Enclosing the natural occupation numbers of dichlorine peroxide

Dichlorine peroxide, Cl₂O₂, has the SMILES ClOOCl, whose order numbers its heavy atoms. The conformer taken has these (x, y, z) in Å and their images under (x, y) → (−x, −y): Cl1 (−0.10, 1.67, −0.62), O2 (0.41, 0.54, 0.62). Ĥ is the Coulomb Hamiltonian of 8 electrons (42 more are frozen) in 8 orbitals: 11b² 12a² 13a² 12b² of Hartree–Fock (RHF) in cc-pVDZ, and the span of their 4 most occupied MP2 natural virtuals. Its rounded integrals define a finite-basis problem, not the continuum one. Energies are in mEh, with totals counted from E(RHF) = −1068.477 Eh. The Fock levels are 11b −504, 12a −494, 13a −472, 12b −467, 14a 829, 13b 858, 15a 934 and 14b 938. Percentages are uncertified weights of vectors in excitations i → a of the RHF determinant (only the largest are listed).

ψ is the lowest of 900 ¹A states (in C₂), and n₁ ≥ … ≥ n₈ are the eigenvalues of its spin-summed one-electron density matrix. Given sharp floors L under its energy and β under the next level, bound them from the energies E and occupations of trial states φ: the normalized Møller–Plesset wavefunctions through a given order. Bounds are rounded outwards. Widths are taken from the printed bounds; other table entries, intermediate steps and diagnostics use unrounded values.

As an exception, sums of occupations come from their rounded bounds. The margin (±) from Weyl's inequality is rounded up.

The second ¹A level (48% 13a → 14a), rounded down, is β = 921. A verified Cholesky factorization of Ĥ − β plus a rank-one term proves that only ψ lies below it (this step needs the whole matrix, and is not timed below). A converged Temple bound gives L ≈ −36.858. By Eckart, the angle between φ and ψ has sin²θ ≤ (E − L)/(β − L). Half of any orbital's occupation is a probability, sin²α, and no measurement separates two states by more than their angle, so α moves by at most θ. By min–max this holds for each n_k.

Order 1 lies 1.7170 above L, so θ ≤ arcsin √(1.7170/957.858) ≈ 0.04236. Its n₅ = 0.00571 has α = 0.0535, so ψ's lies between 2 sin²(0.0535 − θ) and 2 sin²(0.0535 + θ), in [0.0002, 0.0184]. Its n₄ = 1.99266 has α = 1.5102, so ψ's lies between 2 sin²(1.5102 − θ) and 2 sin²(1.5102 + θ), in [1.978, 2]. Weyl's inequality with the trace distance gives only n₅ = 0.0057 ± 0.0847, which does not even prove it positive. The last column divides by the uncertified true n₅ = 0.00908.
φ | dimension | ms to find φ | E − L | θ ≤ | true θ (uncertified) | n₄ of φ | of ψ | n₅ of φ | of ψ | width/n₅
RHF | 1 | <0.1 | 36.9 | 0.198 | 0.13 | 2 | [1.923, 2] | 0 | [0, 0.077] | 8.5
order 1 | 81 | 0.8 | 1.72 | 0.0424 | 0.028 | 1.9927 | [1.978, 2] | 0.0057 | [0.0002, 0.0184] | 2.0
order 2 | 611 | 1 | 0.110 | 0.0108 | 0.0067 | 1.9892 | [1.9857, 1.9921] | 0.0083 | [0.0057, 0.0113] | 0.62
order 3 | 891 | 2 | 0.00780 | 0.00286 | 0.0017 | 1.9883 | [1.9873, 1.9892] | 0.0089 | [0.0081, 0.0097] | 0.18
order 4 | 900 | 2 | 0.000557 | 0.000763 | 0.00045 | 1.9881 | [1.98784, 1.98832] | 0.0090 | [0.00883, 0.00924] | 0.045

With order 4's θ ≤ 0.000763:
occupation | φ's natural orbital | in φ | α | in ψ
n₁ | 99% 13a | 1.99539 | 1.52279 | [1.99524, 1.99554]
n₂ | 99% 12b | 1.99458 | 1.51873 | [1.99442, 1.99475]
n₃ | 99% 12a | 1.98893 | 1.49635 | [1.98870, 1.98916]
n₄ | 99% 11b | 1.98808 | 1.49352 | [1.98784, 1.98832]
n₅ | 94% 14a | 0.00903 | 0.06726 | [0.00883, 0.00924]
n₆ | 100% 13b | 0.00900 | 0.06713 | [0.00879, 0.00921]
n₇ | 94% 15a | 0.00751 | 0.06133 | [0.00732, 0.00771]
n₈ | 100% 14b | 0.00746 | 0.06111 | [0.00727, 0.00765]

The weak occupations, from n₅ on, add up to [0.0322, 0.0339], while 8 less the others gives [0.0322, 0.0338]. Provably none lies between 0.02 and 1.98, a common rule for choosing active orbitals. Lowering L by 0.1 would widen n₅ to [0.0064, 0.0120], by 1 to [0.002, 0.020] and by 10 to [0, 0.057].